Three protons and five neutrons in the 0h11/2 shell with a schematic force: bounds on the lowest I = 0, T = 1 level

Three protons and five neutrons occupy one j = 11/2 orbit, a finite basis of 24 states. In MeV,
H = n₀ − n₂ − 2 n₃ + 3 n₄ + n₅ + 3 n₆ − n₇ − n₈ + 2 n₉ + 3 n₁₀ − n₁₁,
where n_J counts the pairs of angular momentum J = 0, …, 11 (isospin 1 for even J, 0 for odd). Bound E, the lowest of the 26 levels with total spin I = 0 and isospin T = 1.

Bounds are rounded outwards (lower ones down, upper ones up), and the certificate's collected terms down. Gaps and percentages come from the printed numbers.

⟨H⟩ depends only on the mean n_J ≥ 0, so minimizing it under any conditions that every state obeys bounds E from below. There are 8·7/2 = 28 pairs, so E ≥ 28·(−2) = −56. Written as a sum over pairs, T² fixes Y = n₀ + n₂ + n₄ + n₆ + n₈ + n₁₀ at T(T + 1)/2 + 3·8·6/8 = 19. Likewise I² fixes X = 2 n₁ + 6 n₂ + 12 n₃ + 20 n₄ + 30 n₅ + 42 n₆ + 56 n₇ + 72 n₈ + 90 n₉ + 110 n₁₀ + 132 n₁₁ at I(I + 1) + 8·6·j(j + 1) = 1716. These sum rules give −35.00, at n₃ = 7, n₈ = 19 and n₁₁ = 2.

The square of the rank-k multipole operator (k = 2, …, 11) can't be negative. Recoupled into pairs, it is G_k = 8 + 2 Σ R_k(J) n_J ≥ 0, with R_k(J) = −12(−1)^J{11/2 11/2 J; 11/2 11/2 k} (a 6j symbol). The isovector one (k ≥ 1) is G′_k = 24 + 2 (Σ_(J even) − 3 Σ_(J odd)) R_k(J) n_J ≥ 0. The SO(5) quasi-spin Casimir gives n₀ = [(8 − v)(22 − v)/4 + t(t + 1) − 2]/12 at seniority v and reduced isospin t. State counting allows (v, t) = (4, 2), (6, 2), (6, 1), (6, 0) and (8, 1), with n₀ = 11/6, 1, 2/3, 1/2 and 0, so n₀ ≤ 11/6.

Of these 22 inequalities the minimum violates seven. Each step imposes the violated one that raises the bound most. Only the closest runners-up are named, and bounds come from the unrounded minima.
1. G₆ = 8 + (4862 n₀ + 2006 n₁ − 1258 n₂ − 2210 n₃ − 425 n₄ + 1651 n₅ + 1203 n₆ − 1209 n₇ − 1335 n₈ + 1885 n₉ − 803 n₁₀ + 121 n₁₁)/2431 is −8.70 there. Imposing G₆ ≥ 0 gives E ≥ −27.77, at n₀ ≈ 2.78, n₃ ≈ 5.33, n₈ ≈ 16.22 and n₁₁ ≈ 3.67. In its place, G′₂ (which was −25) would give −32.37, G₇ (which was −2.9) would give −33.82 and G′₇ (which was −3.1) would give −34.35.
2. G′₂ = 24 + (10010 n₀ − 27510 n₁ + 7562 n₂ − 15990 n₃ + 2690 n₄ + 210 n₅ − 2590 n₆ + 13314 n₇ − 5110 n₈ + 12090 n₉ − 550 n₁₀ − 18150 n₁₁)/5005 is −17.3 there. Imposing G′₂ ≥ 0 gives E ≥ −26.95, at n₀ ≈ 1.06, n₂ ≈ 9.62, n₃ ≈ 1.07, n₈ ≈ 8.31 and n₁₁ ≈ 7.93. In its place, n₀ ≤ 11/6 would give −27.32, G₇ (which was −7.2) would give −27.39 and G₉ (which was −4.4) would give −27.54.
3. G′₁ = 24 − (286 n₀ − 834 n₁ + 262 n₂ − 714 n₃ + 206 n₄ − 498 n₅ + 118 n₆ − 186 n₇ − 2 n₈ + 222 n₉ − 154 n₁₀ + 726 n₁₁)/143 is −31 there. Imposing G′₁ ≥ 0 gives E ≥ −26.48, at n₀ ≈ 1.95, n₂ ≈ 4.52, n₃ ≈ 2.37, n₇ ≈ 1.54, n₈ ≈ 12.53 and n₁₁ ≈ 5.09. In its place, G₁₁ (which was −5.0) would give −26.52.
4. Imposing n₀ ≤ 11/6 gives E ≥ −26.35, at n₀ = 11/6, n₁ ≈ 0.153, n₂ ≈ 4.64, n₃ ≈ 2.16, n₇ ≈ 1.61, n₈ = 551/44 and n₁₁ ≈ 5.08.
Now all 22 hold. For a certificate, subtract the conditions with rounded multipliers, collect terms, and give all 28 pairs the lowest coefficient:
H ≥ H − 1.268 G₆ − 0.09264 G′₂ − 0.05028 G′₁ − 1.212 (11/6 − n₀) − 0.4273 (Y − 19) − 0.002756 (X − 1716)
≥ −2.9481 − 0.8361 n₀ − 0.8359 n₁ − 0.8356 n₂ − 0.8355 n₃ + 2.7618 n₄ − 0.1229 n₅ + 1.9188 n₆ − 0.8356 n₇ − 0.8356 n₈ + 0.6230 n₉ + 2.6444 n₁₀ − 0.8357 n₁₁
≥ −2.9481 − 28·0.8361 ≥ −26.36. The unrounded certificate, which isn't printed, proves the stronger −26.35.
Leaving out one group at a time, the linear program falls to −31.78 without the even-rank G_k, to −27.32 without the G′_k and to −26.48 without seniority, and can spare the odd-rank G_k.

Trial states in this sector bound E from above. One of greatest G₂, with n_J ≈ 0.89, 0.51, 2.84, 1.35, 3.85, 1.09, 2.61, 1.49, 3.59, 1.32, 5.23, 3.23, gives E ≤ 25.82. The best I = 0, T = 1 vector in 8,284 determinants (7 s), with n_J ≈ 0.59, 0.45, 1.90, 0.92, 3.44, 0.88, 2.80, 2.12, 7.87, 1.90, 2.39, 2.73, gives E ≤ 14.73. The best vector's excess of 41.09 MeV over −26.36 comes from the certificate's terms (multiplier times value in the unrounded state), led by 3.5979·3.44 for n₄ (30%), 3.4805·2.39 for n₁₀ (20%), 2.7549·2.80 for n₆ (19%), 1.268·4.55 for G₆ (14%) and 1.4591·1.90 for n₉ (7%).

For O of the form a†a†a† (T1) or a†a†a (T2), the three-body terms of O†O + OO† ≥ 0 cancel, which leaves 61 matrix conditions on the n_J, of size ≤ 12. Step 4 violates 21, above all T2 at rank 15/2 and isospin 1/2. That one implies 33 n₀ + 15 n₁ + 12 n₂ − 22 n₃ + 10 n₄ + 21 n₅ + 30 n₆ + 11 n₇ − 19 n₈ + 73 n₉ + 3 n₁₀ − 9 n₁₁ ≥ 0, where step 4 has −195, and this cut alone gives −20.82. With all 61, a minimum (uncertified) has n_J ≈ 1.28, 0.76, 3.26, 0.52, 0.00, 0.24, 2.54, 2.70, 11.92, 1.57, 0.00, 3.22.
conditions | E ≥ | gap | time
sum rules | −35.00 | 311% | <1 ms
linear program | −26.35 | 257% | 2 ms
+ T1 | −26.35 | 257% | 30 ms
+ T2 | −9.88 | 154% | 80 ms
Gaps to the upper bound are shares of the 16.01 MeV of binding below 30.74, the mean energy of all T = 1 states. So −9.88 ≤ E ≤ 14.73 MeV, with the lower bound from the T2 row, whose own certificate isn't printed.

Nearby spins have these numbers of levels, two lower bounds and upper bound.
I | levels | linear program | + T1, T2 | E ≤
0 | 26 | −26.35 | −9.88 | 14.73
1 | 107 | −26.48 | −10.59 | 6.42
2 | 154 | −26.46 | −11.58 | 6.80
3 | 225 | −26.44 | −11.99 | 5.91
4 | 260 | −26.41 | −11.95 | 6.12
5 | 314 | −26.27 | −11.85 | 6.45
6 | 331 | −26.07 | −11.67 | 6.08
7 | 364 | −25.84 | −11.35 | 6.37
The lowest T = 1 level lies at or below 5.91. Run on all 32 possible spins, listed or not, the linear program leaves I ≤ 29 for it, the least bound among the rest being 8.12 at I = 30. Adding T1 and T2 leaves I ≤ 21, the least bound among the rest being 7.63 at I = 22.